The curvature of the energy in N for hard-core bosons on a graph of six sites and seven bonds

The bonds ⟨ij⟩ are 1–2, 2–3, 2–4, 3–4, 3–5, 4–5, 5–6. N bosons, at most one to a site, have H = Σ [V nᵢnⱼ − t(bᵢ†bⱼ + bⱼ†bᵢ)]. With E(N) the lowest eigenvalue, is G = E(N + 1) + E(N − 1) − 2E(N) positive?
  (a) N = 4; t = 3; V = 1
  (b) N = 4; t = 1; V = 1

Bounds are rounded outwards (lower ones down, upper ones up). Percentages come from the rounded numbers as printed.

(a) Take N = 3. No off-diagonal element is positive, so by Perron–Frobenius some ground state is nonnegative and has every symmetry. Up to the site permutations (3 4) and (1 6)(2 5), the amplitudes (with their weights) are ψ₁ on 111000 (4), ψ₂ on 110010 (2), ψ₃ on 110001 (2), ψ₄ on 101100 (2), ψ₅ on 101010 (4), ψ₆ on 101001 (2), ψ₇ on 011100 (2), ψ₈ on 011010 (2). The weight w counts the configurations that share an amplitude. H is symmetric for the squared norm Σ wψ², and ⟨H⟩ = Σ wψ(Hψ)/Σ wψ². On the amplitudes, H acts as
  (Hψ)₁ = −ψ₁ − 3ψ₂ − 3ψ₄
  (Hψ)₂ = −6ψ₁ + ψ₂ − 3ψ₃ − 6ψ₅
  (Hψ)₃ = −3ψ₂ + ψ₃ − 6ψ₆
  (Hψ)₄ = −6ψ₁ + ψ₄ − 6ψ₅ − 3ψ₇
  (Hψ)₅ = −3ψ₂ − 3ψ₄ − 2ψ₅ − 3ψ₆ − 3ψ₈
  (Hψ)₆ = −6ψ₃ − 6ψ₅ − 3ψ₆
  (Hψ)₇ = −3ψ₄ + 3ψ₇ − 6ψ₈
  (Hψ)₈ = −6ψ₅ − 6ψ₇ − ψ₈
For any positive ψ, the lowest level is a weighted average of the entry-by-entry ratios Hψ/ψ, as the overlap of ψ with that nonnegative ground state shows. So the least ratio is a lower bound (Barta), while ⟨H⟩ is an upper bound. ψ = (16, 30, 25, 28, 37, 40, 17, 29) gives Hψ = (−190, −363, −305, −341, −455, −492, −207, −353), with ratios of about −11.875, −12.1, −12.2, −12.18, −12.30, −12.3, −12.18, −12.17. The least gives E(3) ≥ −123/10 = −12.3, and ⟨H⟩ = (−12160 − 21780 − 15250 − 19096 − 67340 − 39360 − 7038 − 20474)/(1024 + 1800 + 1250 + 1568 + 5476 + 3200 + 578 + 1682) ≤ −12.2148.

Take N = 4. The amplitudes (with their weights) are ψ₁ on 111100 (2), ψ₂ on 111010 (4), ψ₃ on 111001 (4), ψ₄ on 110011 (1), ψ₅ on 101110 (2), ψ₆ on 101101 (1), ψ₇ on 011110 (1). Now
  (Hψ)₁ = 4ψ₁ − 6ψ₂
  (Hψ)₂ = −3ψ₁ − 3ψ₃ − 3ψ₅
  (Hψ)₃ = −3ψ₂ − ψ₃ − 3ψ₄ − 3ψ₆
  (Hψ)₄ = −12ψ₃ + 2ψ₄
  (Hψ)₅ = −6ψ₂ + 3ψ₅ − 3ψ₆ − 3ψ₇
  (Hψ)₆ = −12ψ₃ − 6ψ₅ + ψ₆
  (Hψ)₇ = −6ψ₅ + 5ψ₇
ψ = (6, 14, 24, 24, 16, 35, 7) gives Hψ = (−60, −138, −243, −240, −162, −349, −61), with ratios of about −10, −9.86, −10.125, −10, −10.125, −9.97, −8.71. The least gives E(4) ≥ −81/8 = −10.125, and ⟨H⟩ = (−720 − 7728 − 23328 − 5760 − 5184 − 12215 − 427)/(72 + 784 + 2304 + 576 + 512 + 1225 + 49) ≤ −10.0257.

Take N = 5. The amplitudes (with their weights) are ψ₁ on 111110 (2), ψ₂ on 111101 (2), ψ₃ on 111011 (2). Now
  (Hψ)₁ = 6ψ₁ − 3ψ₂
  (Hψ)₂ = −3ψ₁ + 4ψ₂ − 6ψ₃
  (Hψ)₃ = −6ψ₂ + ψ₃
ψ = (5, 16, 19) gives Hψ = (−18, −65, −77), with ratios of about −3.6, −4.06, −4.05. The least gives E(5) ≥ −65/16 = −4.0625, and ⟨H⟩ = (−180 − 2080 − 2926)/(50 + 512 + 722) = −2593/642 ≤ −4.0389.

Hence G ≥ −4.0625 − 12.3 − 2·(−10.0257) = 3.6889 and G ≤ −4.0389 − 12.2148 − 2·(−10.125) = 3.9963, a range of 8.1% of the uncertified numerical value 3.799. So G > 0, and at any chemical potential μ strictly between 2.2743 and 5.9632, E − μN is lower at N = 4 than at 3 or 5.

(b) Take N = 3. Up to the site permutations (3 4) and (1 6)(2 5), the amplitudes (with their weights) are ψ₁ on 111000 (4), ψ₂ on 110010 (2), ψ₃ on 110001 (2), ψ₄ on 101100 (2), ψ₅ on 101010 (4), ψ₆ on 101001 (2), ψ₇ on 011100 (2), ψ₈ on 011010 (2). Now
  (Hψ)₁ = ψ₁ − ψ₂ − ψ₄
  (Hψ)₂ = −2ψ₁ + ψ₂ − ψ₃ − 2ψ₅
  (Hψ)₃ = −ψ₂ + ψ₃ − 2ψ₆
  (Hψ)₄ = −2ψ₁ + ψ₄ − 2ψ₅ − ψ₇
  (Hψ)₅ = −ψ₂ − ψ₄ − ψ₆ − ψ₈
  (Hψ)₆ = −2ψ₃ − 2ψ₅ − ψ₆
  (Hψ)₇ = −ψ₄ + 3ψ₇ − 2ψ₈
  (Hψ)₈ = −2ψ₅ − 2ψ₇ + ψ₈
ψ = (9, 21, 22, 18, 27, 39, 8, 16) gives Hψ = (−30, −73, −77, −62, −94, −137, −26, −54), with ratios of about −3.33, −3.48, −3.5, −3.44, −3.48, −3.51, −3.25, −3.375. The least gives E(3) ≥ −137/39 ≥ −3.5129, and ⟨H⟩ = (−1080 − 3066 − 3388 − 2232 − 10152 − 10686 − 416 − 1728)/(324 + 882 + 968 + 648 + 2916 + 3042 + 128 + 512) = −2729/785 ≤ −3.4764.

Take N = 4. The amplitudes (with their weights) are ψ₁ on 111100 (2), ψ₂ on 111010 (4), ψ₃ on 111001 (4), ψ₄ on 110011 (1), ψ₅ on 101110 (2), ψ₆ on 101101 (1), ψ₇ on 011110 (1). Now
  (Hψ)₁ = 4ψ₁ − 2ψ₂
  (Hψ)₂ = −ψ₁ + 2ψ₂ − ψ₃ − ψ₅
  (Hψ)₃ = −ψ₂ + ψ₃ − ψ₄ − ψ₆
  (Hψ)₄ = −4ψ₃ + 2ψ₄
  (Hψ)₅ = −2ψ₂ + 3ψ₅ − ψ₆ − ψ₇
  (Hψ)₆ = −4ψ₃ − 2ψ₅ + ψ₆
  (Hψ)₇ = −2ψ₅ + 5ψ₇
ψ = (3, 9, 21, 21, 12, 35, 4) gives Hψ = (−6, −18, −44, −42, −21, −73, −4), with ratios of about −2, −2, −2.10, −2, −1.75, −2.09, −1. The least gives E(4) ≥ −44/21 ≥ −2.0953, and ⟨H⟩ = (−36 − 648 − 3696 − 882 − 504 − 2555 − 16)/(18 + 324 + 1764 + 441 + 288 + 1225 + 16) = −8337/4076 ≤ −2.0453.

Take N = 5. The amplitudes (with their weights) are ψ₁ on 111110 (2), ψ₂ on 111101 (2), ψ₃ on 111011 (2). Now
  (Hψ)₁ = 6ψ₁ − ψ₂
  (Hψ)₂ = −ψ₁ + 4ψ₂ − 2ψ₃
  (Hψ)₃ = −2ψ₂ + 3ψ₃
ψ = (5, 23, 28) gives Hψ = (7, 31, 38), with ratios of about 1.4, 1.35, 1.36. The least gives E(5) ≥ 31/23 ≥ 1.3478, and ⟨H⟩ = (70 + 1426 + 2128)/(50 + 1058 + 1568) = 302/223 ≤ 1.3543.

Hence G ≥ 1.3478 − 3.5129 − 2·(−2.0453) = 1.9255 and G ≤ 1.3543 − 3.4764 − 2·(−2.0953) = 2.0685, a range of 7.2% of the numerical value 1.974. So G > 0, and at any chemical potential μ strictly between 1.4676 and 3.3931, E − μN is lower at N = 4 than at 3 or 5.